Frustrating spins 2 and 7/2 on a triangle with a dangling site

Sites 1, 3, 4 have spin s = 7/2; site 2 has spin s = 2. H = Σ J Sᵢ·Sⱼ over 4 bonds:
J = 2 on 1–3, 3–4
J = 1 on 2–3
J = x on 1–2
As x rises from 0, bound the first point x* at which the ground state's total spin changes.

Bounds are rounded outwards (lower ones down, upper ones up), and the intercepts and slopes of the states' lines are rounded up. Percentages come from the printed bounds.

Write H = A + xB. For x ≤ 0, Lieb–Mattis applies to the sublattices {1,2,4} and {3}, of spins 2×7/2 + 2 = 9 and 7/2, so S = 11/2. Let E be the lowest energy with S = 11/2, and F that of the other 12 sectors. Certified diagonalization (<0.1 s) gives, at x = 0:
S | multiplets | energy ≥ | slope ⟨B⟩ ≤
3/2 | 20 | −49.001 | −7.999
5/2 | 27 | −51.785 | −5.149
7/2 | 31 | −55.054 | −1.680
9/2 | 32 | −58.653 | 2.350
11/2 | 30 | −62.488 | 6.915
13/2 | 25 | −51.170 | 6.844
15/2 | 20 | −38.021 | 6.797
17/2 | 15 | −23.013 | 6.778
The 5 sectors left out have energy ≥ −42.001.

Split B into solvable pieces:
  S₁·S₂ ≥ −2×(7/2 + 1) = −9
So B ≥ −9. By Weyl, F ≥ −58.653 − 9x while E's state at x = 0 gives E ≤ −62.487 + 6.915x, so x* ≥ 3.834/15.915 ≥ 0.240.

E and F are concave, so they lie above their chords and below their states' lines ⟨A⟩ + x⟨B⟩. The spin holds while one of E's lines is under F's chords, and has changed once one of F's lines is under E's chords. A coarse scan first finds the spin changed at x = 1, so start there.
x = 1: E ≥ −55.629 with line −62.397 + 6.77x, and F ≥ −57.662 (S = 5/2) with line −51.35 − 6.311x.
  −62.397 + 6.77x minus F's chord is −3.744 at 0 and 2.035 at 1, so x* ≥ 1×3.744/5.779 ≥ 0.64.
  −51.35 − 6.311x minus E's chord is 11.138 at 0 and −2.032 at 1, so x* ≤ 1×11.138/13.17 ≤ 0.85.
x = 0.7: E ≥ −57.67 with line −62.456 + 6.838x, and F ≥ −57.405 (S = 9/2) with line −58.424 + 1.458x.
  [0, 0.7] is safe: at worst, at 0.7, −57.669 < −57.405.
  −62.456 + 6.838x minus F's chord is −0.2644 at 0.7 and 2.044 at 1, so x* ≥ 0.7 + 0.3×0.2644/2.3084 ≥ 0.734.
  −58.424 + 1.458x minus E's chord is 0.2666 at 0.7 and −1.337 at 1, so x* ≤ 0.7 + 0.3×0.2666/1.6036 ≤ 0.750.
x = 0.76: E ≥ −57.2601 with line −62.4482 + 6.8267x, and F ≥ −57.3182 (S = 9/2) with line −58.3991 + 1.4224x.
  −62.4482 + 6.8267x minus F's chord is −0.26451 at 0.7 and 0.058292 at 0.76, so x* ≥ 0.7 + 0.06×0.26451/0.322802 ≥ 0.7491.
  −58.3991 + 1.4224x minus E's chord is 0.26658 at 0.7 and −0.057976 at 0.76, so x* ≤ 0.7 + 0.06×0.26658/0.324556 ≤ 0.7493.

So 0.7491 ≤ x* ≤ 0.7493. The width is 0.027% of the lower end, and Weyl's bound reached 32% of that end. To first order in x, S = 9/2 would cross at (−58.653 + 62.488)/(6.915 − 2.35) ≈ 0.840. Classical spins start to cant near 0.778. Further diagonalization finds a ground state with S = 9/2 at x = 0.751; S = 5/2 at x = 1; S = 3/2 at x = 1.5, 2, 3, 5 and 10.